Four spin-½ fermions in a row of four wells, in one dimension

Four spin-½ fermions (ħ = m = 1) move in the continuum on the whole line, in the potential v(x) = −5 exp(−(x + 3.5)²) − 5 exp(−(x + 1.5)²) − 5.5 exp(−(x − 1)²) − 6 exp(−(x − 3.5)²). They have the Rydberg-dressed repulsion w(r) = 0.5/[1 + r⁶]. E is the lowest singlet, and E′ the lowest triplet.

Bounds, including those on v and orbital energies, are rounded outwards (lower ones down, upper ones up). Gaps come from the printed numbers.

Cutting the line at ±7 with Neumann conditions can only lower E, and v ≥ −0.001 outside. With one, two, three or four particles out there, their repulsion dropped and the rest bounded as below, the energy is at least −12.922 − 0.001 = −12.923, −8.750 − 2 × 0.001 = −8.752, −4.525 − 3 × 0.001 = −4.528 or −4 × 0.001 = −0.004. So a lower bound for |x| < 7 holds on the whole line, up to −12.923.

Inside the cuts, orbitals 1 to 4 have energies of at least −4.525, −4.209, −4.126, −3.631. Dropping w gives E ≥ −2 × 4.525 − 2 × 4.209 = −17.468.

A preliminary trial state gives E ≤ −16.93. Bazley's inequality w ≥ P[P(w + c)⁻¹P]⁻¹P − c holds for any projection P and shift c > 0. If P keeps the orbital products with energy under the cutoff −16.93 + 6c, all others stay at or above −16.93, and a finite matrix gives the bound. Projected singly, the pairs in the orbitals (1,1,2,2), even or odd under exchange, would trade means for harmonic means:
pair | number | ⟨w⟩ | 1/⟨1/(w + 0.05)⟩ − 0.05
(1,1) even | 1 | 0.407 | 0.244
(1,2) odd | 3 | 0.009 − 0.006 ≈ 0.003 | 0.001
(1,2) even | 1 | 0.009 + 0.006 ≈ 0.015 | 0.002
(2,2) even | 1 | 0.193 | 0.045
First order is about −17.468 + 0.407 + 3 × 0.003 + 0.015 + 0.193 ≈ −16.844. The cutoff −16.63 keeps eight singlets and gives −17.083. The best trial state's main configurations in the first eight orbitals have these uncertified weights.
orbitals | energy | in that matrix's lowest state | in the best trial state
(1,1,2,2) | −2 × 4.525 − 2 × 4.209 = −17.468 | 0.8859 | 0.6926
(1,1,3,3) | −2 × 4.525 − 2 × 4.126 = −17.302 | 0.0281 | 0.1402
(1,1,2,3) | −2 × 4.525 − 4.209 − 4.126 = −17.385 | 0.0005 | 0.1306
(1,2,2,3) | −4.525 − 2 × 4.209 − 4.126 = −17.069 | 0.0730 | 0.0264
(1,2,3,3) | −4.525 − 4.209 − 2 × 4.126 = −16.986 | 0.0098 | 0.0029
(1,1,4,4) | −2 × 4.525 − 2 × 3.631 = −16.312 | left out | 0.0027
(1,1,2,4) | −2 × 4.525 − 4.209 − 3.631 = −16.890 | 0.0010 | 0.0016
all others | – | 0.0017 | 0.0030

Rayleigh–Ritz with walls at ±7 gives upper bounds, and gaps are relative to w's effect, 0.527.
c | cutoff | Neumann states | lower | upper | gap | time
0.05 | −16.63 | 8 | −17.09 | −16.93 | 30% | 60 ms
0.3 | −15.13 | 27 | −16.979 | −16.937 | 8.0% | 60 ms
0.7 | −12.73 | 127 | −16.952 | −16.940 | 2.3% | 90 ms
1 | −10.93 | 316 | −16.9445 | −16.9412 | 0.63% | 0.17 s
1.5 | −7.93 | 984 | −16.9426 | −16.9415 | 0.21% | 0.75 s
With fewer states, Neumann cuts at ±4 give −18.302 inside but only −19.094 outside, and walls there give −15.864. Neumann cuts at ±5 give −16.974 inside and −13.575 outside, and walls there give −16.914. Altogether −16.9426 ≤ E ≤ −16.9415.

The same method encloses the other states.
state | bound without w (inside the cuts) | main orbitals and weight | lower | upper | minus E
lowest triplet | −17.385 | (1,1,2,3), over 99% | −16.92006 | −16.91907 | [0.02144, 0.02353]
lowest quintet | −16.491 | (1,2,3,4), over 99% | −16.38943 | −16.38915 | [0.55207, 0.55345]
The ratio of the quintet's excitation energy to the triplet's lies in [23.4, 25.9].

Other repulsions give:
w | E | E′ − E
0.05/[1 + r⁶] | [−17.40478, −17.40472] | [0.06829, 0.06842]
0.125/[1 + r⁶] | [−17.31845, −17.31815] | [0.05165, 0.05224]
0.25/[1 + r⁶] | [−17.1860, −17.1848] | [0.0339, 0.0363]
0.75/[1 + r⁶] | [−16.7292, −16.7240] | [0.0262, 0.0381]